Ising model on the hcp lattice, with J₁, J₁′, J₃, J₄, J₅ and J₆

The infinite hcp lattice consists of the integer points (x, y, z) with x − y ≡ 0 mod 3 for even z and x − y ≡ 1 mod 3 for odd z, with metric R² = x² + xy + y² + 2z². Each site has a spin σ = ±1, and H = Σ J σᵢσⱼ, counting each pair once, with couplings labelled by symmetry class.

class | R² | example | pairs per site
1 | 3 | (0,0,0) to (1,1,0), Δz = 0 | 3
1′ | 3 | (0,0,0) to (1,0,1), Δz = ±1 | 3
3 | 8 | (0,0,0) to (0,0,2) | 1
4 | 9 | (0,0,0) to (2,1,1), Δz = ±1 | 6
5 | 11 | (0,0,0) to (1,1,2) | 6
6 | 12 | (0,0,0) to (2,2,0) | 3

Bound the ground-state energy per site, E₀, for (J₁, J₁′, J₃, J₄, J₅, J₆) = (8, 8, 3, 2, 1, 2), (5, 3, 4, 2, 1, 3), (3, 1, 1, −2, 1, −1) and (5, 5, −2, −3, −3, −3).

With spatial averages C = ⟨σᵢσⱼ⟩, the energy per site is E = 3J₁C₁ + 3J₁′C₁′ + J₃C₃ + 6J₄C₄ + 6J₅C₅ + 3J₆C₆. An inequality that holds in every state of a small cluster can be averaged over all the cluster's symmetry images. That makes it a linear constraint on these moments in any configuration, periodic or not. Below, a, b, c, … are the values on a cluster's sites, in order, and brackets give the classes of their pairs. Each step adds a constraint that the last optimum violates, and minimizes E again. The steps were picked from a wider search, with the final certificate known.

For (8, 8, 3, 2, 1, 2), E = 24C₁ + 24C₁′ + 3C₃ + 12C₄ + 6C₅ + 6C₆. Term by term, E ≥ −75 at the moments (C₁, C₁′, C₃, C₄, C₅, C₆) = (−1, −1, −1, −1, −1, −1).
On the equilateral triangle a (0,0,0), b (1,1,0), c (1,0,1) [ab in class 1; ac, bc in 1′], ⟨(a+b+c)²⟩ = 3 + 2C₁ + 4C₁′ ≥ 1, as the sum is odd, so L₁ = 1 + C₁ + 2C₁′ ≥ 0. It was −2 at the last optimum; now linear programming gives E ≥ −51 at (−1, 0, −1, −1, −1, −1).
On the triangle a (0,0,0), b (−1,2,0), c (2,1,1) [ab in 1; ac, bc in 4], (a+b+c)² ≥ 1 gives L₂ = 1 + C₁ + 2C₄ ≥ 0. It was −2; now E ≥ −39 at (−1, 0, −1, 0, −1, −1).
On (4,−2,0), (0,0,0), (2,2,0) [all pairs in class 6], (a+b+c)² ≥ 1 gives L₃ = 1 + 3C₆ ≥ 0. It was −2; now E ≥ −35 at (−1, 0, −1, 0, −1, −1/3).
On (0,0,0), (1,1,0), (−1,2,0) [all pairs in class 1], (a+b+c)² ≥ 1 gives L₄ = 1 + 3C₁ ≥ 0. It was −2; now E ≥ −31 at (−1/3, −1/3, −1, −1/3, −1, −1/3).
On (0,0,0), (1,0,1), (1,1,2) [ab, bc in 1′; ac in 5], (a+b+c)² ≥ 1 gives L₅ = 1 + 2C₁′ + C₅ ≥ 0. It was −2/3; now E ≥ −27 at (−1/3, −1/3, −1, −1/3, −1/3, −1/3).
On (0,0,0), (1,0,1), (0,0,2) [ab, bc in 1′; ac in 3], (a+b+c)² ≥ 1 gives L₆ = 1 + 2C₁′ + C₃ ≥ 0. It was −2/3; now E ≥ −25 at (−1/3, −1/3, −1/3, −1/3, −1/3, −1/3).
On a (0,0,0), b (1,1,0), c (0,−1,1), d (1,0,1), e (2,1,1) [ab, cd, de in 1; ac, ad, bd, be in 1′; ae, bc in 4; ce in 6], ⟨(a+b+c+d+e)²⟩ = 5 + 6C₁ + 8C₁′ + 4C₄ + 2C₆ ≥ 1, so L₇ = 2 + 3C₁ + 4C₁′ + 2C₄ + C₆ ≥ 0. It was −4/3; now E ≥ −23 at (−1/3, 0, −1, −1/3, −1, −1/3).
On a (2,−1,0), b (0,0,0), c (1,1,0), d (1,0,1), e (2,−1,2), f (0,0,2), g (1,1,2) [ab, ac, bc, ef, eg, fg in 1; ad, bd, cd, de, df, dg in 1′; ae, bf, cg in 3; af, ag, be, bg, ce, cf in 5], ⟨(a+b+c+d+e+f+g)²⟩ = 7 + 12C₁ + 12C₁′ + 6C₃ + 12C₅ ≥ 1, so L₈ = 1 + 2C₁ + 2C₁′ + C₃ + 2C₅ ≥ 0. It was −8/3; now E ≥ −15 at (−1/3, 0, −1, −1/3, 1/3, −1/3).
On a (0,0,0), b (1,1,0), c (−1,2,0), d (0,−1,1), e (2,1,1), f (−2,3,1), g (0,0,2), k (1,1,2), l (−1,2,2) [ab, ac, bc, gk, gl, kl in 1; ad, be, cf, dg, ek, fl in 1′; ag, bk, cl in 3; ae, af, bd, bf, cd, ce, dk, dl, eg, el, fg, fk in 4; ak, al, bg, bl, cg, ck in 5; de, df, ef in 6], ⟨(a+b+c+d+e+f+g+k+l)²⟩ = 9 + 12C₁ + 12C₁′ + 6C₃ + 24C₄ + 12C₅ + 6C₆ ≥ 1, so L₉ = 4 + 6C₁ + 6C₁′ + 3C₃ + 12C₄ + 6C₅ + 3C₆ ≥ 0. It was −4; now E ≥ −14 at (−1/3, −1/6, −2/3, 0, 1/3, −1/3).
The certificate is E + 14 = (1/4)L₃ + (3/2)L₄ + (9/2)L₇ + (9/4)L₈ + (1/4)L₉, in which no term is negative. From above, a search of periodic cells suggests σ = −1 only where x + y + 3z ≡ 0, 1, 3, 6 mod 8 (16-site cell). Per cell 32 of 48, 28 of 48, 8 of 16, 48 of 96, 48 of 96 and 32 of 48 pairs are antiparallel, and the moments are (−1/3, −1/6, 0, 0, 0, −1/3), so E₀ = −14.
Relative to the ordering energy (a uniformly random configuration’s energy minus this one’s), 14, the gap went 436%, 264%, 179%, 150%, 121%, 93%, 79%, 64%, 7.1%, 0, and dropping one constraint reopens it to 3.6% (L₃), 21% (L₄), 21% (L₇), 21% (L₈) or 7.1% (L₉). The simpler choice of σ = −1 only where x + y ≡ 0 mod 2 (4-site cell, B19 order) has moments (−1/3, −1/3, 1, −1/3, −1/3, 1), so the certificate's nonzero term is L₃ = 4, and it lies (1/4)·4 = 1 above the lower bound.

For (5, 3, 4, 2, 1, 3), E = 15C₁ + 9C₁′ + 4C₃ + 12C₄ + 6C₅ + 9C₆. With L₁ to L₉, E ≥ −61/6 at (−1/3, −1/6, −2/3, 0, 1/3, −1/3).
On the triangular bipyramid a (1,0,−1), b (2,−1,0), c (0,0,0), d (1,1,0), e (1,0,1) [bc, bd, cd in 1; ab, ac, ad, be, ce, de in 1′; ae in 3], ⟨(a+b+c+d+e)²⟩ = 5 + 6C₁ + 12C₁′ + 2C₃ ≥ 1, so L₁₀ = 2 + 3C₁ + 6C₁′ + C₃ ≥ 0. It was −2/3; now E ≥ −10 at (−1/3, 0, −1, −1/3, 1, −1/3).
The certificate is E + 10 = 2L₃ + (5/2)L₄ + L₉ + (1/2)L₁₀ + (1/2)(1 + C₃). Take σ = −1 only where 5x + y + 3z ≡ 0, 2, 5, 9 mod 12 (8-site cell). Per cell 16 of 24, 12 of 24, 8 of 8, 24 of 48, 16 of 48 and 16 of 24 pairs are antiparallel, and the moments are (−1/3, 0, −1, 0, 1/3, −1/3), so E₀ = −10.
Relative to the ordering energy, 10, the gap went 1.7%, 0, and dropping one constraint reopens it to 40% (L₃), 50% (L₄), 40% (L₉) or 1.7% (L₁₀). The simpler choice of σ = −1 only where 2x − z ≡ 0, 1, 5 mod 6 (6-site cell) has moments (−1/3, −1/9, −1/3, −1/9, 1/3, −1/3), so the certificate's nonzero term is 1 + C₃ = 2/3, and it lies (1/2)·(2/3) = 1/3 above the lower bound.

For (3, 1, 1, −2, 1, −1), E = 9C₁ + 3C₁′ + C₃ − 12C₄ + 6C₅ − 3C₆. With L₁ to L₁₀, E ≥ −22 at (−1/3, 1/3, 1, 1, −1, 1).
On (−1,2,0), (2,1,1), (0,0,2) [ab, bc in 4; ac in 5], (a−b+c)² ≥ 1 gives L₁₁ = 1 − 2C₄ + C₅ ≥ 0. It was −2; now E ≥ −13 at (−1/3, 0, −1, 1, 1, 1).
On (0,0,0), (2,2,0), (1,0,1) [ac in 1′; bc in 4; ab in 6], (a−b+c)² ≥ 1 gives L₁₂ = 1 + C₁′ − C₄ − C₆ ≥ 0. It was −1; now E ≥ −35/3 at (−1/3, 4/9, −1, 4/9, −1/9, 1).
On (0,0,0), (2,1,1), (0,0,2) [ac in 3; ab, bc in 4], (a−b+c)² ≥ 1 gives L₁₃ = 1 + C₃ − 2C₄ ≥ 0. It was −8/9; now E ≥ −34/3 at (−1/3, 1/3, −1/3, 1/3, −1/3, 1).
On a (0,0,0), b (−1,2,0), c (2,1,1), d (0,0,2), e (1,1,2) [ab, de in 1; ce in 1′; ad in 3; ac, bc, cd in 4; ae, bd, be in 5], ⟨(a+b−c+d+e)²⟩ = 5 + 4C₁ − 2C₁′ + 2C₃ − 6C₄ + 6C₅ ≥ 1, so L₁₄ = 2 + 2C₁ − C₁′ + C₃ − 3C₄ + 3C₅ ≥ 0. It was −4/3; now E ≥ −21/2 at (−1/3, −1/6, 0, 1/2, 0, 1/3).
On the sites of L₂, (a+b−c)² ≥ 1 gives L₁₅ = 1 + C₁ − 2C₄ ≥ 0. It was −1/3; now E ≥ −94/9 at (−1/3, −1/9, 5/9, 1/3, −1/3, 5/9).
On a (0,0,0), b (1,1,0), c (−1,2,0), d (0,−1,1), e (2,1,1), f (−2,3,1), g (0,0,2), add these lines, whose means follow the arrows:
  ab + ac + bc → 3C₁
  ad + dg → 2C₁′
  ag → C₃
  −(ae + af + bf + ce + eg + fg) → −6C₄
  bg + cg → 2C₅
  −(de + df) → −2C₆
Over 2⁷ states the least sum is −4, so L₁₆ = 4 + 3C₁ + 2C₁′ + C₃ − 6C₄ + 2C₅ − 2C₆ ≥ 0. It was −4/9; now E ≥ −52/5 at (−1/3, −1/15, 1, 1/5, −3/5, 11/15).
On (0,0,0), (−1,2,0), (1,1,2) [ab in 1; ac, bc in 5], (a+b+c)² ≥ 1 gives L₁₇ = 1 + C₁ + 2C₅ ≥ 0. It was −8/15; now E ≥ −10 at (−1/3, −1/3, 1, 1/3, −1/3, 1/3).
The certificate is E + 10 = (7/4)L₄ + (5/2)L₁₁ + L₁₂ + L₁₆ + (3/4)L₁₇. Take σ = −1 only where x + y + z ≡ 0 mod 2 (4-site cell). Per cell 8 of 12, 4 of 12, 0 of 4, 8 of 24, 16 of 24 and 0 of 12 pairs are antiparallel, and the moments are (−1/3, 1/3, 1, 1/3, −1/3, 1), so E₀ = −10.
Relative to the ordering energy, 10, the gap went 120%, 30%, 17%, 13%, 5.0%, 4.4%, 4.0%, 0, and dropping one constraint reopens it to 10% (L₄), 4.4% (L₁₆) or 4.0% (L₁₇). Dropping just L₁₁ or L₁₂ costs nothing. The simpler choice of σ = +1 everywhere has moments (1, 1, 1, 1, 1, 1), so the certificate's nonzero terms are L₄ = 4, L₁₆ = 4 and L₁₇ = 4, and it lies (7/4)·4 + 4 + (3/4)·4 = 14 above the lower bound.

For (5, 5, −2, −3, −3, −3), E = 15C₁ + 15C₁′ − 2C₃ − 18C₄ − 18C₅ − 9C₆. With L₁ to L₁₇, E ≥ −39 at (−1/3, −1/3, 1, 1/3, 1, 1/3).
On a (2,−1,0), b (0,0,0), c (1,1,0), d (−1,2,0), e (0,3,0), f (1,0,1), g (0,2,1), k (0,0,2), l (1,1,2), m (−1,2,2), add:
  2(ab + bc + bd + cd + de + kl + km + lm) + ac + ce → 18C₁
  af + bf + dg + eg − (fk + gm) → 2C₁′
  −2cl − 3(bk + dm) → −8C₃
  −(ag + ef) → −2C₄
  −(al + el) − 2(ak + bl + bm + ck + cm + dk + dl + em) → −18C₅
  −2ae → −2C₆
Over 2¹⁰ states the least sum is −10, so L₁₈ = 5 + 9C₁ + C₁′ − 4C₃ − C₄ − 9C₅ − C₆ ≥ 0. It was −12; now E ≥ −244/9 at (19/27, −2/3, 1/3, 2/3, 1, −1/3).
On a (1,0,−1), b (2,1,−1), c (0,2,−1), d (2,−1,0), e (0,0,0), f (3,0,0), g (−1,2,0), k (2,2,0), l (0,3,0), m (1,0,1), o (2,1,1), p (0,2,1), add:
  6(de + df + eg + fk + gl + kl) + ab + ac + bc + mo + mp + op → 42C₁
  4(ad + ae + bf + bk + cg + cl + dm + em + fo + gp + ko + lp) → 48C₁′
  −4(ak + al + be + bg + cd + cf + dp + eo + fp + go + km + lm) → −48C₄
  −4(ao + ap + bm + bp + cm + co) → −24C₅
  −4(dl + ek + fg) → −12C₆
Over 2¹² states the least sum is −42, so L₁₉ = 7 + 7C₁ + 8C₁′ − 8C₄ − 4C₅ − 2C₆ ≥ 0. It was −56/27; now E ≥ −326/13 at (5/13, −4/13, −5/13, 4/13, 1, 5/13).
On a (1,0,−1), b (2,1,−1), c (0,2,−1), d (2,−1,0), e (0,0,0), f (3,0,0), g (−1,2,0), k (2,2,0), l (0,3,0), m (3,−1,1), o (1,0,1), p (−1,1,1), r (2,1,1), s (0,2,1), t (1,3,1), add:
  3(ab + ac + bc + or + os + rs) + 2(df + eg + kl) + mo + mr + op + ps + rt + st → 30C₁
  2(ad + ae + bf + bk + cg + cl + do + eo + fr + gs + kr + ls) + dm + ep + fm + gp + kt + lt → 30C₁′
  −2(ao + br + cs) → −6C₃
  −(dp + em + ft + gt + km + lp) − 2(ak + al + be + bg + cd + cf + ds + er + fs + gr + ko + lo) → −30C₄
  −2(am + ap + bm + bt + cp + ct) − 5(ar + as + bo + bs + co + cr) → −42C₅
  −2(mp + mt + pt) − 4(dl + ek + fg) → −18C₆
  2(ms + ot + pr) − (dg + dk + ef + el + fl + gk) → 0, in a further class 4′, with R² = 9
Over 2¹⁵ states the least sum is −36, so L₂₀ = 6 + 5C₁ + 5C₁′ − C₃ − 5C₄ − 7C₅ − 3C₆ ≥ 0. It was −38/13; now E ≥ −415/22 at (−2/11, −1/11, −2/11, 9/22, 2/11, 1/2).
On a (1,0,−1), b (3,−3,0), c (4,−2,0), d (−1,−1,0), e (2,−1,0), f (0,0,0), g (−2,1,0), k (1,1,0), l (2,2,0), m (0,3,0), o (1,0,1), add:
  bc + dg + lm → 3C₁
  ae + af + ak + eo + fo + ko → 6C₁′
  ao → C₃
  −(ab + ac + ad + ag + al + am + bo + co + do + go + lo + mo) → −12C₄
  −(bk + cf + dk + eg + em + fl) → −6C₆
Over 2¹¹ states the least sum is −8, so L₂₁ = 8 + 3C₁ + 6C₁′ + C₃ − 12C₄ − 6C₆ ≥ 0. It was −13/11; now E ≥ −317/17 at (−1/3, −5/153, −1/3, 1/3, 35/153, 7/17).
On the sites of L₂₀, add:
  2(df + eg + kl) + ab + ac + bc + mo + mr + op + or + os + ps + rs + rt + st → 18C₁
  ad + ae + bf + bk + cg + cl + dm + do + eo + ep + fm + fr + gp + gs + kr + kt + ls + lt → 18C₁′
  −(dp + em + ft + gt + km + lp) − 2(ak + al + be + bg + cd + cf + ds + er + fs + gr + ko + lo) → −30C₄
  −(am + ap + bm + bt + cp + ct) − 2(ar + as + bo + bs + co + cr) → −18C₅
  −2(dl + ek + fg + mp + mt + pt) → −12C₆
Over 2¹⁵ states the least sum is −24, so L₂₂ = 4 + 3C₁ + 3C₁′ − 5C₄ − 3C₅ − 2C₆ ≥ 0. It was −14/51; now E ≥ −55/3 at (1/9, −1/3, 1, 5/9, 1/9, 1/9).
The certificate is E + 55/3 = (1/60)L₁₅ + (1/20)L₁₈ + (1/6)L₁₉ + (113/60)L₂₀ + (1/12)L₂₁ + (37/30)L₂₂. Take σ = −1 only where x − y ≡ 0, 4 mod 9 (6-site cell). Per cell 8 of 18, 12 of 18, 0 of 6, 8 of 36, 16 of 36 and 8 of 18 pairs are antiparallel, which matches the optimum, so E₀ = −55/3.
Relative to the ordering energy, 55/3, the gap went 113%, 48%, 37%, 2.9%, 1.7%, 0, and dropping one constraint reopens it to 0.36% (L₁₈), 0.91% (L₁₉), 25% (L₂₀), 0.043% (L₂₁) or 1.7% (L₂₂). Dropping just L₁₅ costs nothing. As C₃ = 1 − (39/10)L₁₅ + (3/10)L₁₈ − (27/10)L₂₀ − (1/2)L₂₁ + (27/5)L₂₂, and C₃ ≤ 1 always, any configuration within ε of E₀ has 1 − 234ε ≤ C₃ ≤ 1.

The searches whose results were kept took 2 s.